Delsarte–Yudin bounds for 17 particles on a circle with the attractive–repulsive power law r⁶ − 10r²

N = 17 classical particles lie on the unit circle in ℝ², and r is the chord between two. The energy E sums r⁶ − 10r² over all 136 pairs, and E₀ is its minimum. Particles may coincide.

Bounds are rounded outwards (lower ones down, upper ones up). Gaps and the slack on the trial come from the printed bounds, and shares of the slack are rounded so that they add up.

Write r⁶ − 10r² as f(t), with t = x·y = 1 − r²/2. For a pair at the angle θ put P_k(t) = cos kθ. By the addition theorem, each structure factor S_k = 1 + (2/17) Σ_pairs P_k(t) is a sum of squares. For h = Σ c_k P_k,
E = 144.5 c₀ − 8.5 h(1) + Σ_pairs (f − h) + 8.5 Σ_(k≥1) c_k S_k,
so E₀ ≥ 144.5 c₀ − 8.5 h(1) if h ≤ f and c₁, c₂, … ≥ 0. Numerically f = −10.0 P₁ + 12.0 P₂ − 2.00 P₃. The negative P₁ term rules out h = f.

Linear programs find h, and interval arithmetic proves h ≤ f. The dual optimum (uncertified) gives a particle w partners at each contact point t, and its first negative S_k shows the least degree worth trying next.
degree | t (w) with w ≥ 0.01 | f(t) | lower bound | next S_k ≤ −0.002 (k ≤ 30) | seconds
1 | 0.087 (16) | −12.172 | −1656 | S₂ = −15 | 0.03
2 | 0.225 (9), 1 (7) | −11.776, 0 | −896.2 | S₇ = −0.90 | 0.02
7 | 0.174 (8.8), 1 (7.2) | −12.012, 0 | −895.0 | – | 0.05

The best of 300 descents puts the particles on 2 sites, to within r = 0.02: 1 site holding 9 and 1 site holding 8. Pairs of sites lie at t = 0.087 (×1). Its S_k start 9.3, 0.19, 6.3, 16, 12, 1.2. Its verified energy gives −895.0 ≤ E₀ ≤ −876.3. Random positions average 0.0, so the correlation energy (the amount that the upper bound saves) is 876.3. Relative to the correlation energy, the gap is 89% at degree 1, 2.3% at 2 and 2.1% at 7.

A short certificate is exactly
h = −6.204 + 6.2 P₂,
with h ≤ f proved on 11 subintervals. It has h(1) = −0.004 against f(1) = 0, so E₀ ≥ −896.5. Its slack on the trial is 20.2. From unrounded values, S₂ supplies 49.2% of that. The table shares out the rest, assigning the trial's pairs to the nearest local minimum of f − h.
t | P₂ | f | h | pairs | share of slack
0.225 | −0.899 | −11.776 | −11.776 | 72 | 49.5%
1 | 1 | 0 | −0.004 | 64 | 1.3%

The same h gives E₀ ≥ −3.102N² + 0.002N for every N.
N | lower | trial's sites × occupancy | upper
15 | −698.0 | 1×8 + 1×7 | −681.6
16 | −794.1 | 2×8 | −778.9
17 | −896.5 | 1×9 + 1×8 | −876.3
18 | −1005.1 | 2×9 | −985.9
19 | −1119.8 | 1×10 + 1×9 | −1095.4

Must particles come close? If all pairs have r ≥ r₀, h ≤ f is only needed there, and degree 30 gives E ≥ −894.7 for r₀ = 0.02, E ≥ −893.4 for r₀ = 0.05 and E ≥ −875.3 for r₀ = 0.1. The last exceeds the upper bound, so every ground state has a pair with r < 0.1.